One qubit and two modes with anisotropic and rotating-wave coupling

With Pauli matrices X, Y, Z and untruncated oscillators a and b, in units of a's quantum,
H = a†a + 2b†b + [(0.5X − 0.25iY)a† + h.c.] + [(0.4X − 0.4iY)b† + h.c.].
Bound the ground energy E from below, by sums of squares and by constraints on the ground state's moments.

Bounds are rounded outwards (lower ones down, upper ones up). Gaps and percentages come from the printed numbers, unless stated otherwise.

H is real and commutes with Z(−1)^(a†a + b†b). A Ritz state with up to 6 quanta gives E ≤ −0.61113330, which is S ≈ 0.611 below the uncoupled level at 0. Dropping the squares A†A with A = 0.5X − 0.25iY + a and 2A†A with A = 0.2X − 0.2iY + b leaves −0.4725 − 0.41Z, so E ≥ −0.8825, a gap of 0.44 S.

Any other squares A†A may be dropped too, if what remains acts on the qubit alone. Letting A combine a, a†, b, b† and qubit operators of the same symmetry gives −0.6835, closing 73% of that gap. Further terms in A, the best pair first:
Za and Za†: −0.6242, 95% closed (in their place, the pair with Zb would reach about −0.6521).
Zb and Zb†: −0.6125, 99% closed.

Rounded, such a certificate is H = R + Σ Qᵢⱼvᵢ†vⱼ, with Q positive semidefinite and given by its lower triangle:
v = (X, iY, a, a†, b, b†, Za, Za†, Zb, Zb†),
Q = [0.264; 0.045, 0.264; 0.183, −0.061, 0.466; 0.067, 0.064, 0, 0.034; 0.158, −0.152, −0.02, −0.006, 0.984; 0.042, 0.048, 0.006, 0.02, 0, 0.016; −0.061, 0.183, −0.032, 0, −0.02, 0.017, 0.466; 0.064, 0.067, 0, 0.032, −0.017, 0.02, 0, 0.034; −0.152, 0.158, −0.02, −0.017, −0.013, 0, −0.02, −0.006, 0.984; 0.048, 0.042, 0.017, 0.02, 0, 0.013, 0.006, 0.02, 0, 0.016].
Expanding reproduces H's terms with oscillators, for example:
Xa: 0.183 + 0.067 + 0.183 + 0.067 = 0.5
iYa: 0.061 + 0.064 + 0.061 + 0.064 = 0.25
Xb: 0.158 + 0.042 + 0.158 + 0.042 = 0.4
iYb: 0.152 + 0.048 + 0.152 + 0.048 = 0.4
a†a: 0.466 + 0.034 + 0.466 + 0.034 = 1
b†b: 0.984 + 0.016 + 0.984 + 0.016 = 2
ab: 0.006 − 0.006 + 0.006 − 0.006 = 0
b†a: −0.02 + 0.02 − 0.02 + 0.02 = 0
Za†a: −2·0.032 + 2·0.032 = 0
Zab: 0.017 − 0.017 − 0.017 + 0.017 = 0
What remains is R = −0.628, so E ≥ −0.628. This short version closes 94% of the first gap.

Allowing every A that is linear in the oscillators is the same as minimizing ⟨H⟩ over moments of degree 2 with all ⟨A†A⟩ ≥ 0, and gives −0.6125. An eigenstate also has ⟨[H, O]⟩ = 0, which that optimum violates. Of the most violated cases, these four gain most, with shares from unrounded bounds:
[H, Xa] = −0.5 − 0.25Z − Xa + 0.5(Za² − Za†a) + 0.8(Zab − Zb†a) has the mean 0.018. Imposed alone, it closes 11% of what is left.
[H, iYa] = −0.25 − 0.5Z − iYa − Za² − Za†a − 0.8(Zab + Zb†a) has the mean −0.019. Imposed alone, it closes 5.9% of what is left.
[H, Xb] = −0.4 − 0.4Z − 2Xb + 0.5(Zab − Za†b) + 0.8(Zb² − Zb†b) has the mean 0.0067. Imposed alone, it closes under 1% of what is left.
[H, iYb] = −0.4 − 0.4Z − 2iYb − Zab − Za†b − 0.8(Zb² + Zb†b) has the mean −0.0053. Imposed alone, it closes under 1% of what is left.
A ground state has ⟨O†[H, O]⟩ ≥ 0 as well, since O cannot lower its energy. The cases that limit the fourth moments are
O = a²: ⟨Xa†²a − 0.5iYa†²a + 2a†²a²⟩ ≤ 0.
O = ab: ⟨0.4Xa†b†a − 0.4iYa†b†a + 0.5Xa†b†b − 0.25iYa†b†b + 3a†b†ab⟩ ≤ 0.
O = b²: ⟨0.8Xb†²b − 0.8iYb†²b + 4b†²b²⟩ ≤ 0.

In the table O runs over the products whose commutator fits the degree, and ⟨Oᵢ†[H, Oⱼ]⟩ is a positive matrix.
constraints | moments | lower bound | gap/S | time
degree 2: squares | 17 | −0.6125 | 0.0022 | 20 ms
and [H, O] | 17 | −0.61213 | 0.0016 | 20 ms
and O†[H, O] | 17 | −0.61213 | 0.0016 | 30 ms
degree 4: squares alone | 75 | −0.6125 | 0.0022 | 60 ms
and O†[H, O] for O = a², ab, b² | 75 | −0.6111368 | 5.7e-6 | 60 ms
and [H, O] | 75 | −0.6111359 | 4.3e-6 | 60 ms
and O†[H, O] | 75 | −0.61113332 | 3.3e-8 | 0.1 s
Squares of degree 4 alone gain nothing, as their quartic terms cannot cancel. The solver's residuals are bounded with the ground state's ‖aᵏψ‖ ≤ 0.75ᵏ and ‖bᵏψ‖ ≤ 0.4ᵏ, which follow from taking those powers for O. Maximizing ⟨H⟩ under the last row's constraints gives E ≤ −0.611118 with no trial state.

With ⟨H⟩ held below the Ritz bound, the sixth row encloses these moments of the equal mixture of ground states:
moment | first row's optimum (uncertified) | proved
⟨Xa⟩ | −0.427 | [−0.4186, −0.4185]
⟨iYa⟩ | −0.311 | [−0.3136, −0.3135]
⟨Xb⟩ | −0.245 | [−0.2436, −0.2435]
⟨iYb⟩ | −0.220 | [−0.2211, −0.2210]
⟨a²⟩ | 0.136 | [0.1309, 0.1310]
⟨a†a⟩ | 0.196 | [0.1909, 0.1910]
⟨b†b⟩ | 0.073 | [0.0724, 0.0725]